A particle in a polyiamond of 42 triangles

·· ·· ·· ·· ·· ·· ·· ▲A ·· ··
▲B ·· ▲C ▼D ▲E ▼F ▲G ▼H ▲I ▼J
▼K ▲L ▼M ▲N ▼O ▲P ▼Q ▲R ·· ··
▲S ▼T ▲U ▼V ▲W ▼X ▲Y ▼Z ▲a ··
▼b ▲c ▼d ▲e ▼f ▲g ▼h ▲i ·· ··
·· ▼j ▲k ▼l ▲m ▼n ▲o ▼p ·· ··

These equilateral triangles of side 1 are joined along their common edges. Bound the lowest eigenvalue λ₁ of the continuum −∇² with hard walls. How fast do the bounds converge?

Bounds are rounded outwards (lower ones down, upper ones up), and the tabulated levels μ are rounded down. Gaps and errors come from the printed numbers.

The area is 21√3/2, so Faber–Krahn gives λ₁ ≥ 0.9990. Along the three lattice directions, chord lengths ℓ are at most (6, 5, 5) in W and X; (5, 5, 5) in U and V; (6, 5, 4) in P, e, f and l. Each chord costs at least π²/ℓ², |∇ψ|² is 2/3 of the three squared derivatives' sum, and no triangle, listed or not, has a smaller Σ1/ℓ² than the first, so λ₁ ≥ (2π²/3)(1/36 + 1/25 + 1/25) ≥ 0.7091.

Crouzeix–Raviart functions are linear on each triangle and match only at edge midpoints. Their lowest level μ obeys μu = 16u − 4s, where s sums u over the other edges of an edge's two triangles. By Collatz–Wielandt, the largest s/u for any positive u on the 52 inner edges bounds μ from below:

edge | u | s | s/u ≤
AH | 9 | 22 + 10 = 32 | 3.556
BK | 8 | 27 | 3.375
CD | 17 | 34 + 28 = 62 | 3.648
CM | 34 | 17 + 46 + 64 = 127 | 3.736
DE | 28 | 17 + 29 + 55 = 101 | 3.608
EF | 29 | 28 + 55 + 24 = 107 | 3.690
EO | 55 | 28 + 29 + 74 + 72 = 203 | 3.691
FG | 24 | 29 + 22 + 38 = 89 | 3.709
GH | 22 | 9 + 24 + 38 + 10 = 81 | 3.682
GQ | 38 | 24 + 22 + 60 + 34 = 140 | 3.685
HI | 10 | 9 + 22 + 3 = 34 | 3.400
IJ | 3 | 10 | 3.334
KL | 27 | 8 + 46 + 46 = 100 | 3.704
LM | 46 | 34 + 27 + 46 + 64 = 171 | 3.718
LT | 46 | 27 + 46 + 34 + 64 = 171 | 3.718
MN | 64 | 34 + 46 + 74 + 85 = 239 | 3.735
NO | 74 | 55 + 64 + 85 + 72 = 276 | 3.730
NV | 85 | 64 + 74 + 85 + 94 = 317 | 3.730
OP | 72 | 55 + 74 + 60 + 80 = 269 | 3.737
PQ | 60 | 38 + 72 + 80 + 34 = 224 | 3.734
PX | 80 | 72 + 60 + 91 + 75 = 298 | 3.725
QR | 34 | 38 + 60 + 28 = 126 | 3.706
RZ | 28 | 34 + 49 + 21 = 104 | 3.715
ST | 34 | 46 + 16 + 64 = 126 | 3.706
Sb | 16 | 34 + 25 = 59 | 3.688
TU | 64 | 46 + 34 + 85 + 72 = 237 | 3.704
UV | 85 | 85 + 64 + 72 + 94 = 315 | 3.706
Ud | 72 | 64 + 85 + 51 + 68 = 268 | 3.723
VW | 94 | 85 + 85 + 91 + 90 = 351 | 3.735
WX | 91 | 80 + 94 + 90 + 75 = 339 | 3.726
Wf | 90 | 94 + 91 + 77 + 74 = 336 | 3.734
XY | 75 | 80 + 91 + 49 + 59 = 279 | 3.720
YZ | 49 | 28 + 75 + 59 + 21 = 183 | 3.735
Yh | 59 | 75 + 49 + 59 + 36 = 219 | 3.712
Za | 21 | 28 + 49 = 77 | 3.667
bc | 25 | 16 + 51 + 25 = 92 | 3.680
cd | 51 | 72 + 25 + 25 + 68 = 190 | 3.726
cj | 25 | 25 + 51 + 14 = 90 | 3.600
de | 68 | 72 + 51 + 77 + 54 = 254 | 3.736
ef | 77 | 90 + 68 + 54 + 74 = 286 | 3.715
el | 54 | 68 + 77 + 26 + 29 = 200 | 3.704
fg | 74 | 90 + 77 + 59 + 50 = 276 | 3.730
gh | 59 | 59 + 74 + 50 + 36 = 219 | 3.712
gn | 50 | 74 + 59 + 28 + 24 = 185 | 3.700
hi | 36 | 59 + 59 + 13 = 131 | 3.639
ip | 13 | 36 + 10 = 46 | 3.539
jk | 14 | 25 + 26 = 51 | 3.643
kl | 26 | 54 + 14 + 29 = 97 | 3.731
lm | 29 | 54 + 26 + 28 = 108 | 3.725
mn | 28 | 50 + 29 + 24 = 103 | 3.679
no | 24 | 50 + 28 + 10 = 88 | 3.667
op | 10 | 13 + 24 = 37 | 3.700

So μ ≥ 16 − 4×269/72 = 19/18, from OP. Liu's bound 1/λ₁ ≤ 1/μ + (0.1893h)² allows for what such functions miss on triangles of side h. With h = 1 it gives λ₁ ≥ 1.017. From above, take a continuous piecewise linear ψ with these values on the lattice with h = 1/2, where dots lie on the wall:

                                 ·
                               ·   ·
     ·       ·   ·   ·   ·   ·   0   ·   ·   ·
   ·   ·   ·   4   5   5   4   2   0   0   ·
 ·   1   ·   6  10  11   9   6   ·   ·   ·
   ·   3   8  13  15  15  11   6   ·
     ·   8  14  18  19  16  11   5   ·
   ·   6  13  18  20  19  14   8   2   ·
 ·   4  10  15  19  19  16  10   ·   ·   ·
   ·   5  11  15  17  15  12   6   ·
     ·   5   9  12  12  10   7   3   ·
       ·   4   6   6   6   5   3   ·
         ·   ·   ·   ·   ·   ·   ·

With Σψ² = 7405 and Σψψ′ = 20486 over neighbouring pairs, λ₁ ≤ 32(22215 − 20486)/(22215 + 20486) ≤ 1.296. On finer meshes, the same two methods give:

h | edges | μ | lower | upper | gap/upper | time
1/2 | 230 | 1.1867 | 1.1742 | 1.2853 | 8.6% | 20 ms
1/4 | 964 | 1.211026 | 1.20775 | 1.24796 | 3.2% | 30 ms
1/8 | 3944 | 1.22073 | 1.21989 | 1.23516 | 1.2% | 0.1 s
1/16 | 15952 | 1.224657 | 1.224447 | 1.230479 | 0.49% | 1.3 s (also bounding λ₂ to λ₅)

Given λ₂ ≥ 2.87 from the last mesh, Lehmann–Goerisch with 3281 quartic functions narrows this to 1.227432 ≤ λ₁ ≤ 1.227456.

Against λ₁ ≈ 1.227444, halving h divides the lower bound's error by 2.70, 2.61 and 2.52 in turn, and the upper bound's by 2.82, 2.66 and 2.54. The widest corners are 300°, where ψ grows as r^(3/5), so the factor should tend to 2^(6/5) = 2.30 rather than 4.